Ground-state bootstrap of a soft mode with three components

On the whole of ℝ³, with ħ = 1, H = ½(p_x² + p_y² + p_z²) + V and
  V = (x² + y² + z²) + 0.5(x² + y² + z²)² + 0.25(x² + y² + z²)³ − 0.5(xy + yz + xz) + xy.
Bound the ground energy E₀ on both sides.

Bounds, including derived ones, are rounded outwards (lower ones down, upper ones up). Widths and growth factors come from the printed numbers, and keep two significant digits.

Expanded, V = 0.25x⁶ + 0.75x⁴y² + 0.75x⁴z² + 0.75x²y⁴ + 1.5x²y²z² + 0.75x²z⁴ + 0.25y⁶ + 0.75y⁴z² + 0.75y²z⁴ + 0.25z⁶ + 0.5x⁴ + x²y² + x²z² + 0.5y⁴ + y²z² + 0.5z⁴ + x² + 0.5xy − 0.5xz + y² − 0.5yz + z². The ground state is invariant under (x, y, z) → (−x, −y, −z), (y, z) → (−z, −y) and (x, y) → (y, x). The partial derivatives of V are
  V_x = 1.5x⁵ + 3x³y² + 3x³z² + 1.5xy⁴ + 3xy²z² + 1.5xz⁴ + 2x³ + 2xy² + 2xz² + 2x + 0.5y − 0.5z
  V_y = 1.5x⁴y + 3x²y³ + 3x²yz² + 1.5y⁵ + 3y³z² + 1.5yz⁴ + 2x²y + 2y³ + 2yz² + 0.5x + 2y − 0.5z
  V_z = 1.5x⁴z + 3x²y²z + 3x²z³ + 1.5y⁴z + 3y²z³ + 1.5z⁵ + 2x²z + 2y²z + 2z³ − 0.5x − 0.5y + 2z
Stationarity, ⟨[H, O]⟩ = 0, gives
  O = xp_x: ⟨p_x²⟩ = 1.5⟨x⁶⟩ + 3⟨x⁴y²⟩ + 3⟨x⁴z²⟩ + 1.5⟨x²y⁴⟩ + 3⟨x²y²z²⟩ + 1.5⟨x²z⁴⟩ + 2⟨x⁴⟩ + 2⟨x²y²⟩ + 2⟨x²z²⟩ + 2⟨x²⟩ + 0.5⟨xy⟩ − 0.5⟨xz⟩
So E₀ = ⟨ε⟩, with ε = x⁶ + 3x⁴y² + 3x⁴z² + 3x²y⁴ + 6x²y²z² + 3x²z⁴ + y⁶ + 3y⁴z² + 3y²z⁴ + z⁶ + 1.5x⁴ + 3x²y² + 3x²z² + 1.5y⁴ + 3y²z² + 1.5z⁴ + 2x² + xy − xz + 2y² − yz + 2z².

Every state has ⟨O†O⟩ ≥ 0, and the ground state also has ⟨O†[H, O]⟩ ≥ 0, as O cannot lower its energy. For O = ∂_x + W, with a polynomial W, these are ⟨P⟩ ≥ 0 and ⟨N⟩ ≥ 0, where
  P = xV_x + W² − W_x, N = ½V_xx − 2WV_x + 0.5|∇W|², and likewise in the other variables.

From above:
  O = ∂_x + 2.7x: N₁ = −8.1x⁶ − 16.2x⁴y² − 16.2x⁴z² − 8.1x²y⁴ − 16.2x²y²z² − 8.1x²z⁴ − 7.05x⁴ − 6.3x²y² − 6.3x²z² + 0.75y⁴ + 1.5y²z² + 0.75z⁴ − 7.8x² − 2.7xy + 2.7xz + y² + z² + 4.645
  O = ∂_y + 2.7y: N₂ = −8.1x⁴y² − 16.2x²y⁴ − 16.2x²y²z² − 8.1y⁶ − 16.2y⁴z² − 8.1y²z⁴ + 0.75x⁴ − 6.3x²y² + 1.5x²z² − 7.05y⁴ − 6.3y²z² + 0.75z⁴ + x² − 2.7xy − 7.8y² + 2.7yz + z² + 4.645
  O = ∂_z + 2.7z: N₃ = −8.1x⁴z² − 16.2x²y²z² − 16.2x²z⁴ − 8.1y⁴z² − 16.2y²z⁴ − 8.1z⁶ + 0.75x⁴ + 1.5x²y² − 6.3x²z² + 0.75y⁴ − 6.3y²z² − 7.05z⁴ + x² + 2.7xz + y² + 2.7yz − 7.8z² + 4.645
  −ε − 0.2N₁ − 0.2N₂ − 0.2N₃ = 0.62x⁶ + 1.86x⁴y² + 1.86x⁴z² + 1.86x²y⁴ + 3.72x²y²z² + 1.86x²z⁴ + 0.62y⁶ + 1.86y⁴z² + 1.86y²z⁴ + 0.62z⁶ − 0.39x⁴ − 0.78x²y² − 0.78x²z² − 0.39y⁴ − 0.78y²z² − 0.39z⁴ − 0.84x² + 0.08xy − 0.08xz − 0.84y² − 0.08yz − 0.84z² − 2.787
This is −3.47 plus a sum of squares, whose exact Gram blocks have sizes 4 and 12.
Hence E₀ ≤ 3.47.

Give weight 1 to x, y and z and weight 3 to each momentum. Both conditions, for all O up to a total weight, and stationarity, for products of two such O, form a semidefinite program in the moments. Its least and greatest ⟨H⟩ bound E₀, and its duals are checked exactly. The width between the bounds is relative to the zero-point energy, E₀ − min V ≈ 2.95.

constraints | free moments | lower | upper | width | seconds
⟨V⟩ with position moments only | 13 | −0.0001 | none | — | 0.03
weight 3, without ⟨O†[H, O]⟩ ≥ 0 | 13 | 2.914 | none | — | 0.05
weight 3 (23 operators) | 17 | 2.914 | 3.16 | 0.083 | 0.09
weight 4 (47 operators) | 38 | 2.9380 | 2.9492 | 0.0038 | 0.3
weight 5 (86 operators) | 67 | 2.94613 | 2.94641 | 9.5×10⁻⁵ | 1
weight 6 (150 operators) | 107 | 2.9462709 | 2.9462763 | 1.8×10⁻⁶ | 8
weight 7 (249 operators) | 170 | 2.94627276 | 2.94627277 | 3.4×10⁻⁹ | 60

Trial states give E₀ ≤ 2.965 (Hartree product) and E₀ ≤ 2.94627277 (24 oscillator states a variable). The bootstrap's upper bound passes the first at weight 4.

With constraints left out at weight 4, each bound's distance from the opposite end of the best interval, [2.94627276, 2.94627277], grows by the factor in brackets:

restriction | lower | upper
momenta appear in no product | 2.914 (×3.9) | 3.16 (×73)
no O above weight 3 mixes variables | 2.914 (×3.9) | 3.16 (×73)
⟨O†O⟩ only without momenta | 1.50 (×170) | 3.41 (×160)
⟨O†[H, O]⟩ ≥ 0 only to weight 3, stationarity kept | 2.915 (×3.8) | 2.9492 (×1.0)
⟨O†O⟩ only to weight 3 | 2.922 (×2.9) | 3.16 (×73)

The same constraints bound other means. The further columns are uncertified.

mean of | certified at weight 4 | a loose optimum at weight 3, without ⟨O†[H, O]⟩ ≥ 0 | Hartree product state
x² | [0.2071, 0.2094] | 0.21 | 0.21
xy | [−0.0084, −0.0072] | −0.0074 | 0 within 10⁻⁴
x⁴ | [0.1214, 0.1255] | 0.13 | 0.12
p_x² | [1.2122, 1.2193] | 1.20 | 1.23

The covariance of x and y is in [−0.0084, −0.0072], so they are anticorrelated. The variance of x is at least 0.207, so the dipole sum rule makes its polarizability at least 4 × 0.207² ≥ 0.171. The harmonic approximation min V + ½Σω, with min V ≈ 0 and ω ≈ 1.22, 1.22, 1.73, gives 2.085, which is provably too low.